The transverse-field Ising model on a polyhedron of 24 triangles and 2 quadrilaterals, at Γ = 3

With Pauli matrices on 16 sites, H = C − Γ Σ Xᵢ and C = Σ J ZᵢZⱼ over 40 bonds:
J = −1 on the path 1–2–…–16, 1–4, 1–7, 2–5, 2–7, 2–8, 3–5, 4–6, 4–7, 5–8, 5–9, 6–9, 6–13, 6–14, 7–13, 8–12, 8–13, 9–12, 9–14, 10–12, 10–14, 10–16, 11–15, 12–15, 13–15, 14–16
Bound the lowest energy E₀.

Bounds are rounded outwards (lower ones down, upper ones up), and the values g(b) are rounded down before they are summed. Errors come from the printed bounds.

C is least, −40, in 2 configurations, such as all up. So −40 − 16×3 = −88 ≤ E₀ ≤ −48, the energy with every X = 1. Give each site half of its bonds' energy, of size at most ½Σ|J|. Xᵢ anticommutes with that, so E₀ ≥ −4×√(3² + 1.5²) − 4×√(3² + 2.5²) − 8×√(3² + 3²) ≥ −62.979.

No off-diagonal element is positive, so E₀ ≥ min Hψ/ψ over configurations, for any ψ > 0 (Barta). Take ψ = r^(C/2) with r = 0.8334. If flipping site i raises C by 2bᵢ, then Hψ/ψ = Σ g(bᵢ) with g(b) = −b/2 − 3×0.8334ᵇ, which is at least −4.006 at b = 6, −3.707 at 5, −3.448 at 4, −3.237 at 3, −3.084 at 2, −3.001 at 1, −3 at 0, −3.1 at −1, −3.32 at −2, −3.683 at −3, −4.219 at −4, −4.962 at −5, −5.954 at −6. The worst configuration at 8 of the 26 values of C:
C | configurations | down spins of the worst | Hψ/ψ
−40 | 2 | {} | 8g(6) + 4g(5) + 4g(3) ≥ −59.824
−34 | 8 | {1} | 7g(6) + 2g(5) + g(4) + 5g(3) + g(−3) ≥ −58.772
−30 | 8 | {2} | 5g(6) + 3g(5) + 3g(4) + 2g(3) + 2g(1) + g(−5) ≥ −58.933
−18 | 296 | {5,10} | 2g(6) + g(5) + 4g(4) + 3g(3) + g(2) + 3g(1) + g(−5) + g(−6) ≥ −58.225
−8 | 3150 | {2,4,9} | g(6) + g(5) + 2g(4) + 3g(3) + 3g(2) + g(0) + 2g(−1) + 2g(−5) + g(−6) ≥ −58.65
0 | 8540 | {2,4,10,15} | 4g(4) + 4g(2) + 4g(−1) + 4g(−5) ≥ −58.376
8 | 4262 | {5,7,12,14} | 8g(1) + 4g(0) + 4g(−6) ≥ −59.824
16 | 82 | {1,3,6,8,10,15} | 6g(0) + 4g(−1) + 2g(−3) + 2g(−5) + 2g(−6) ≥ −59.598
The other 18 values of C give at least −59.148, so Barta's bound is E₀ ≥ −59.824.

The eigenvector certifies −55.52460 ≤ E₀ ≤ −55.52459. It has mean X ≈ 0.66, and weight ≈ 0.14 on the 2 minima of C. Optimized Barta and Rayleigh bounds, with sizes counted after symmetry, and errors from that upper end relative to the 7.52459 that it gains below −48:
  log ψ ∝ C (1 parameter): −59.814 (57%) and −54.557 (13%)
  a weight per bond (7 parameters, 0.1 s): −59.485 (53%) and −54.601 (12%)
  + ZᵢZⱼ at distance 2 (19 parameters, 0.5 s): −57.542 (27%) and −55.254 (3.6%)
  + all ZᵢZⱼ (26 parameters, 0.3 s): −56.861 (18%) and −55.314 (2.8%)
  + any function of each bᵢ (38 parameters, 0.9 s): −56.028 (6.7%) and −55.486 (0.51%)
Minimizing ⟨H⟩ subject only to ⟨O†O⟩ ≥ 0 needs no enumeration. It gives −56.523 (13%; 82 moments) with O spanned by 1 and single Paulis, −56.523 (13%; 245 moments, 0.1 s) with bond ZZ too and −55.685 (2.1%; 2132 moments, 8 s) with all bond strings.

The two simple lower bounds at other fields, each retuned:
Γ | anticommutation ≥ | r | Barta ≥ | E₀ ≤
0.25 | −40.22 | 0.53 | −40.24 | −40.10
1 | −43.28 | 0.678 | −42.61 | −41.73
10 | −165.21 | 0.9485 | −163.13 | −161.11